Necessary and sufficient conditions for the well r²e^(−r) + 12e^(−4r) to bind

In the continuum in three dimensions, H = −∇² − g v(r) (ħ = 1, mass ½), with v(r) = r²e^(−r) + 12e^(−4r). For angular momenta ℓ = 0, 1, 2, 4, 5, 6 and 15, bound the coupling at which the first bound state appears.

Bounds and their coefficients are rounded outwards (lower bounds down, sufficient couplings up). The table of lower bounds and the errors come from the printed numbers.

With t = ln r and λ = ℓ + ½, a sector binds exactly when some w(t), which stands for √r times the radial function, has ∫(w′² + λ²w²) dt < g∫q w² dt, where q = r²v. Hölder's inequality and the sharp Sobolev inequality on the line then require g^p I(p) ≥ C(2λ)^(2p−1), with I(p) = ∫q^p dt and C = p^p Γ(p)²/((p − 1)^(p−1) Γ(2p)) (Glaser–Martin–Grosse–Thirring). p = 1 is Bargmann's condition.

I(1) = ∫ [r³e^(−r) + 12r e^(−4r)] dr = 6 + 3/4 = 27/4 = 6.75, so g ≥ 8λ/27
I(5/4) = ∫ r^(3/2) (r²e^(−r) + 12e^(−4r))^(5/4) dr ≈ 8.47869, so g ≥ 0.46633λ^(6/5)
I(3/2) = ∫ r²(r²e^(−r) + 12e^(−4r))^(3/2) dr ≈ 11.0519, so g ≥ 0.51470λ^(4/3)
I(2) = ∫ [r⁷e^(−2r) + 24r⁵e^(−5r) + 144r³e^(−8r)] dr = 315/16 + 576/3125 + 27/128 = 8033103/400000 ≈ 20.0828, so g ≥ 0.51533λ^(3/2)
I(3) = ∫ [r¹¹e^(−3r) + 36r⁹e^(−6r) + 432r⁷e^(−9r) + 1728r⁵e^(−12r)] dr = 492800/6561 + 35/162 + 8960/177147 + 5/72 = 106921075/1417176 ≈ 75.4466, so g ≥ 0.45698λ^(5/3)
I(4) = ∫ [r¹⁵e^(−4r) + 48r¹³e^(−7r) + 864r¹¹e^(−10r) + 6912r⁹e^(−13r) + 20736r⁷e^(−16r)] dr ≈ 304.984, so g ≥ 0.41060λ^(7/4)
I(6) = ∫ [r²³e^(−6r) + 72r²¹e^(−9r) + 2160r¹⁹e^(−12r) + 34560r¹⁷e^(−15r) + 311040r¹⁵e^(−18r) + 1492992r¹³e^(−21r) + 2985984r¹¹e^(−24r)] dr ≈ 5459.70, so g ≥ 0.35555λ^(11/6)
p → ∞ is Hardy's bound. q peaks at r ≈ 4.00, where dq/dr = −r³(r − 4)e^(−r) − 24r(2r − 1)e^(−4r) vanishes, and q ≤ 8182/1745 gives g ≥ 0.21327λ².

The resulting lower bounds on g are:
ℓ | p = 1 | 5/4 | 3/2 | 2 | 3 | 4 | 6 | ∞
0 | 0.148 | 0.2029 | 0.2042 | 0.182 | 0.143 | 0.122 | 0.0997 | 0.0533
1 | 0.444 | 0.758 | 0.883 | 0.9467 | 0.898 | 0.834 | 0.747 | 0.479
2 | 0.740 | 1.40 | 1.74 | 2.037 | 2.104 | 2.040 | 1.90 | 1.33
4 | 1.33 | 2.83 | 3.82 | 4.91 | 5.60 | 5.7087 | 5.60 | 4.31
5 | 1.62 | 3.60 | 4.99 | 6.64 | 7.83 | 8.110 | 8.095 | 6.45
6 | 1.92 | 4.40 | 6.24 | 8.53 | 10.34 | 10.86 | 10.996 | 9.01
15 | 4.59 | 12.5 | 19.8 | 31.4 | 44.0 | 49.7 | 54.0 | 51.2

Martin's s-wave condition is g² ∫v dr ∫r²v dr ≥ 1. Here ∫v dr = 2 + 3 = 5 and ∫r²v dr = 24 + 3/8 = 195/8 = 24.375, so g ≥ 0.090.

Any trial w gives a sufficient coupling, the left side's integral over the right's. Calogero's has a kink at r = R, and the Sobolev optimizers are smooth.
ℓ = 0: √min(r/R, R/r) with R = 3.7 gives 1/4.2424, or 0.236. √sech(ln(r/3.5)) gives (3π/8)/5.56387, or 0.2118.
ℓ = 1: min(r/R, R/r)^(3/2) with R = 3.9 gives 3/2.4255, or 1.237. sech(3 ln(r/3.7)/2) gives 4/4.18675, or 0.9554.
ℓ = 2: min(r/R, R/r)^(5/2) with R = 3.9 gives 5/1.6616, or 3.01. sech²(5 ln(r/3.8)/4) gives 8/3.76330, or 2.1258.
ℓ = 4: min(r/R, R/r)^(9/2) with R = 4 gives 9/0.99650, or 9.04. sech³(3 ln(r/3.9)/2) gives (576/35)/2.87873, or 5.7169.
ℓ = 5: min(r/R, R/r)^(11/2) with R = 4 gives 11/0.82664, or 13.31. sech³(11 ln(r/3.9)/6) gives (704/35)/2.45935, or 8.179.
ℓ = 6: min(r/R, R/r)^(13/2) with R = 4 gives 13/0.70532, or 18.5. sech⁵(13 ln(r/3.9)/10) gives (6656/231)/2.61313, or 11.027.
ℓ = 15: min(r/R, R/r)^(31/2) with R = 4 gives 31/0.30126, or 103.0. sech⁸(31 ln(r/4)/16) gives (1015808/12155)/1.48845, or 56.15.

A validated node count gives the true thresholds, and relative errors are measured from the middle of its interval. The table has them for the better upper bound and for the best finite p above. Its last columns share out the latter's loss, unless that is negligible, between the two inequalities, in the true state (uncertified).
ℓ | between | upper bound's error | p | its error | Hölder's share | Sobolev's
0 | 0.20987 and 0.20988 | 0.92% | 3/2 | 2.7% | 79% | 21%
1 | 0.95435 and 0.95436 | 0.11% | 2 | 0.80% | 90% | 10%
2 | 2.11780 and 2.11781 | 0.38% | 3 | 0.65% | 67% | 33%
4 | 5.71455 and 5.71456 | 0.041% | 4 | 0.10% | 76% | 24%
5 | 8.1508 and 8.1509 | 0.35% | 4 | 0.50% | 58% | 42%
6 | 11.0130 and 11.0131 | 0.13% | 6 | 0.15% | 59% | 41%
15 | 55.959 and 55.960 | 0.34% | 6 | 3.5% | 52% | 48%